Cutting a C₂₂H₁₆ dianion with four hexagons into fragments: lower bounds in the Hubbard model

The neutral parent is C₂₂H₁₆, with the SMILES [CH2]c1ccc2ccc3cccc([CH]c4ccccc4)c3c2c1. Its 22 carbons, numbered in that order, have one π orbital each, and the 25 bonds are 1–2–…–19, 20–21–22, 2–22, 5–21, 8–20, 12–20 and 14–19. The Hamiltonian is H = −t Σ hᵢⱼ + U Σ nᵢ↑nᵢ↓, where hᵢⱼ = Σσ (c†ᵢσ cⱼσ + h.c.) hops along a bond. Here t = 1 and U = 4, so energies are in units of t.

We bound E₀, the lowest energy of this finite lattice model with 24 π electrons, using interacting pieces of at most six atoms.

Bounds are rounded outwards (lower ones down, upper ones up). Gaps and percentages come from the printed numbers.

From above, the best determinant found, which breaks spin symmetry with |n↑ − n↓| up to 0.76, gives −5.203 and a matrix-product state of bond dimension 300 gives E₀ ≤ −8.504, with a hopping energy of −24.5. For a lower bound, put xᵢ = nᵢ − 1 and qᵢ = xᵢ²/2. Since Σxᵢ = 2, the on-site terms equal 4Σqᵢ + 4, and any multiple μ(Σxᵢ − 2) can be subtracted. If H is cut into pieces, E₀ is at least the sum of their lowest eigenvalues, each taken over all electron numbers N and spins S (Anderson's bound).

Start with the bonds. Each term is shared equally among those of the 25 pieces that contain it. Here μ = 2.4, which leaves a constant of 8.8. Like pieces share a row.

piece | how many | N, S | energy ≥
−h₁₂ + 4q₁ + (4/3)q₂ − 2.4x₁ − 0.8x₂ | 1 | 3, 1/2 | −1.276
−h₂₃ + (4/3)q₂ + 2q₃ − 0.8x₂ − 1.2x₃ | 12 | 2, 0 | −1.350
−h₃₄ + 2(q₃ + q₄) − 1.2(x₃ + x₄) | 8 | 2, 0 | −1.237
−h₅,₂₁ + (4/3)(q₅ + q₂₁) − 0.8(x₅ + x₂₁) | 4 | 2, 0 | −1.442

So E₀ ≥ 8.8 − 1.276 − 12×1.350 − 8×1.237 − 4×1.442 = −24.340. The pieces' ground states disagree: ⟨q₂⟩ is 0.158 in {2, 3} but 0.217 in {1, 2} (the symmetry-averaged trial state has 0.151). Moving a little of a term to the piece where it contributes the higher energy raises the sum.

The next table tunes the shares, then adds a free-electron piece that spans the whole graph (its minimum is −Σ|one-electron levels|), and then lets overlapping pieces trade terms Sᵢ·Sⱼ, xᵢxⱼ and longer hops that cancel in the sum. Each entry has its own tuned μ. A piece that lies inside a larger one is dropped. A linking piece is a bond that those rings miss, with its neighbours if that makes at most six.

pieces | how many | atoms in each | equal | tuned | free piece | trades | gap/hopping energy | seconds
bonds | 25 | 2 | −24.25 | −24.05 | −17.30 | −17.30 | 36% | 5.6
stars (an atom and its neighbours) | 21 | 3–4 | −13.41 | −11.69 | −11.69 | −11.53 | 12% | 11
connected triples | 35 | 3 | −15.43 | −14.47 | −13.72 | −13.01 | 18% | 16
hexagons with linking pieces | 7 | 4–6 | −11.82 | −10.87 | −10.73 | −10.50 | 8.1% | 25
connected sets of four | 55 | 4 | −14.74 | −11.26 | −11.26 | −10.94 | 9.9% | 100
bonds with all their neighbours | 24 | 4–6 | −12.96 | −10.75 | −10.75 | −10.34 | 7.5% | 96

For the bonds with all their neighbours, the three steps remove 50%, 0% and 9% of the equal shares' gap.

Here is a whole certificate on the hexagons with linking pieces, with the shares from the column “free piece” rounded. Here μ = 1.2, which leaves a constant of 6.4. A piece's slack is its mean in the trial state less its bound.

piece | copies | N, S | energy ≥ | slack
−h₁₂ − 0.6(h₂₃ + h₂,₂₂) + 4q₁ + 3.1q₂ + 0.7(q₃ + q₂₂) − 1.2x₁ − 0.9x₂ − 0.2(x₃ + x₂₂) | 1 | 4, 1 | −1.447 | 0.129
−0.4(h₂₃ + h₂,₂₂ + h₅,₂₁) − (h₃₄ + h₄₅) − 0.7h₂₁,₂₂ + 0.9q₂ + 3.3(q₃ + q₂₂) + 4q₄ + 2.1(q₅ + q₂₁) − 0.3x₂ − (x₃ + x₂₂) − 1.2x₄ − 0.4x₅ − 0.5x₂₁ | 1 | 6, 0 | −2.567 | 0.468
−(h₅₆ + h₆₇) − 0.4(h₅,₂₁ + h₈,₂₀) − 0.8h₇₈ − 0.5h₂₀,₂₁ + 1.9(q₅ + q₂₀ + q₂₁) + 4(q₆ + q₇) + 2q₈ − 0.8x₅ − 1.2(x₆ + x₇) − 0.6x₈ − 0.7(x₂₀ + x₂₁) | 1 | 7, 1/2 | −2.724 | 0.543
−0.8h₈₉ − 0.4(h₈,₂₀ + h₁₂,₂₀) − (h₉,₁₀ + h₁₀,₁₁) − 0.6h₁₁,₁₂ + 2q₈ + 4(q₉ + q₁₀) + 3.5q₁₁ + 1.2q₁₂ + 1.5q₂₀ − 0.6x₈ − 1.2(x₉ + x₁₀) − 1.1x₁₁ − 0.5x₁₂ − 0.4x₂₀ | 1 | 6, 0 | −2.704 | 0.286
−0.4(h₁₁,₁₂ + h₁₂,₂₀) − 0.7h₁₂,₁₃ − 0.3h₁₃,₁₄ + 0.5q₁₁ + 2.5q₁₂ + 2.1q₁₃ + 0.4q₁₄ + 0.6q₂₀ − 0.1(x₁₁ + x₂₀) − 0.6(x₁₂ + x₁₃) − 0.2x₁₄ | 1 | 5, 1/2 | −1.176 | 0.204
−0.2h₁₂,₁₃ − 0.7h₁₃,₁₄ − 0.3(h₁₄,₁₅ + h₁₄,₁₉) + 0.3(q₁₂ + q₁₅ + q₁₉) + 1.9q₁₃ + 2.1q₁₄ − 0.1(x₁₂ + x₁₅ + x₁₉) − 0.6x₁₃ − 0.5x₁₄ | 1 | 6, 0 | −1.043 | 0.179
−0.7(h₁₄,₁₅ + h₁₄,₁₉) − (h₁₅,₁₆ + h₁₆,₁₇ + h₁₇,₁₈ + h₁₈,₁₉) + 1.5q₁₄ + 3.7(q₁₅ + q₁₉) + 4(q₁₆ + q₁₇ + q₁₈) − 0.5x₁₄ − 1.1(x₁₅ + x₁₉) − 1.2(x₁₆ + x₁₇ + x₁₈) | 1 | 6, 0 | −3.432 | 0.105
−0.2(h₅,₂₁ + h₇₈ + h₈₉ + h₈,₂₀ + h₁₂,₂₀) − 0.1h₁₂,₁₃ − 0.5h₂₀,₂₁ − 0.3h₂₁,₂₂ | 1 | free | −2.204 | 0.478

So E₀ ≥ 6.4 − 1.447 − 2.567 − 2.724 − 2.704 − 1.176 − 1.043 − 3.432 − 2.204 = −10.897. The slacks add up to 2.392, which is this certificate's gap up to rounding, and 23% of that lies in the piece on {5, 6, 7, 8, 20, 21}. The best entry in the table of all the cuts gives −10.34 ≤ E₀ ≤ −8.504.